Bottom of the lowest band, from local energies, in a tetragonal lattice with space group P4/m

A particle in the infinite continuum has H = −∇² + V, where

V = 2 C₁ + 0.5 C₂
C₁ = cos x cos z + cos y cos z
C₂ = cos(2x + y) + cos(x − 2y)

The coordinates are the phases bᵢ·r of the cell's reciprocal basis, so ∇² = ∂x² + ∂y² + 0.75∂z², with energies in units of ħ²b₁²/2m. Reciprocal vectors G = (h, j, l) have integer entries, and |G|² = h² + j² + 0.75l². Bound the least energy E₀, which is measured from V's mean.

Bounds are rounded outwards (lower ones down, upper ones up). Percentages come from the printed numbers.

Term by term, V ≥ v = −(2×2 + 0.5×2) = −5. To improve on E₀ ≥ −5, write H = (∇ + ∇S)†·(∇ + ∇S) + ε, with S real and periodic. Here ε = V + ∇²S − |∇S|² is the local energy of exp(−S). The first term is nonnegative and annihilates exp(−S), so min ε ≤ E₀ ≤ max ε (Barta).

Build S from C₁ and C₂. Each symmetrized wave C below has −∇²C = tC, so its coefficient in ∇Cᵢ·∇Cⱼ is that in CᵢCⱼ times (tᵢ + tⱼ − t)/2.

wave | t | size at most
C₁ | 1.75 | 2
C₂ | 5 | 2
C₃ = cos x cos y | 2 | 1
C₄ = cos x cos y cos z | 2.75 | 1
C₅ = cos 2z | 3 | 1
C₆ = cos 2x + cos 2y | 4 | 2
C₇ = cos 2x cos z + cos 2y cos z | 4.75 | 2
C₈ = cos x cos y cos 2z | 5 | 1
C₉ = cos 2x cos 2z + cos 2y cos 2z | 7 | 2
C₁₀ = cos 2x cos 2y cos z | 8.75 | 1
C₁₁ = cos(3x − y) + cos(x + 3y) | 10 | 2
C₁₂ = cos(3x + y) cos z + cos(x − 3y) cos z | 10.75 | 2
C₁₃ = cos(4x + 2y) + cos(2x − 4y) | 20 | 2

C₁² = 1/2 + C₃ + (1/2) C₅ + (1/4) C₆ + C₈ + (1/4) C₉, so |∇C₁|² = 7/8 + (3/4) C₃ + (1/8) C₅ − (1/16) C₆ − (3/4) C₈ − (7/16) C₉
C₁C₂ = C₄ + (1/2) C₇ + C₁₀ + (1/2) C₁₂, so ∇C₁·∇C₂ = 2 C₄ + (1/2) C₇ − C₁₀ − C₁₂
C₂² = 1 + C₁₁ + (1/2) C₁₃, so |∇C₂|² = 5 − (5/2) C₁₃

For S = s₁C₁ + s₂C₂, ε has mean −0.875 s₁² − 5 s₂², and its terms include C₁ times 2 − 1.75 s₁ and C₂ times 0.5 − 5 s₂.

The coefficients 8/7 and 0.1 would make ∇²S cancel V. Tuned for a term-by-term estimate, S = 0.33 C₁ + 0.1 C₂ gives
ε = −0.1452875 + 1.4225 C₁ − 0.081675 C₃ − 0.132 C₄ − 0.0136125 C₅ + 0.00680625 C₆ − 0.033 C₇ + 0.081675 C₈ + 0.04764375 C₉ + 0.066 C₁₀ + 0.066 C₁₂ + 0.025 C₁₃.
The waves add up to at most 3.577 in size, so E₀ ≥ −3.73.

Tuned for the true minimum, S = 0.71 C₁ + 0.091 C₂ gives
ε = −0.4824925 + 0.7575 C₁ + 0.045 C₂ − 0.378075 C₃ − 0.25844 C₄ − 0.0630125 C₅ + 0.03150625 C₆ − 0.06461 C₇ + 0.378075 C₈ + 0.22054375 C₉ + 0.12922 C₁₀ + 0.12922 C₁₂ + 0.0207025 C₁₃.
Subdivision proves −1.99 ≤ ε ≤ 1.7 everywhere.

Since min ε is concave in S, it can be maximized numerically, and then proved by subdivision. The listed waves join S in order of their terms' sizes in the last ε above. The shortfall is measured from the upper end of −1.4070 ≤ E₀ ≤ −1.4069, which Ritz's method and a Schur complement give in 505 fully symmetric functions (the ground state is positive, so it has that symmetry).

waves in S | rounded coefficients of C₁, C₂ | E₀ ≥ | relative shortfall | time
C₁ and C₂ | 0.71, 0.091 | −1.987 | 41% | 58 ms
+ C₃, C₉ | 0.87, 0.066 | −1.730 | 23% | 0.7 s
+ C₄, C₈, C₁₂ | 0.92, 0.080 | −1.649 | 17% | 3.2 s
+ C₅, C₆, C₇, C₁₀, C₁₁, C₁₃ | 0.88, 0.066 | −1.575 | 12% | 0.8 s
+ 13 more from the previous row's ε | 0.99, 0.058 | −1.472 | 4.6% | 1.2 s

Add one wave to C₁ and C₂ and optimize again, for six of the eleven others. C₃ with a rounded coefficient of −0.24 gives E₀ ≥ −1.861 (removing 22% of the shortfall), C₇ with 0.027 gives −1.966 (3.6%), C₈ with 0.082 gives −1.916 (12%), C₉ with 0.051 gives −1.801 (32%) and C₁₂ with 0.013 gives −1.894 (16%). C₄ removes little or nothing.

Second-order perturbation theory gives −2²×(1/2)/1.75 − 0.5²×1/5 ≈ −1.193, which is provably too high, by about 15% of |E₀|.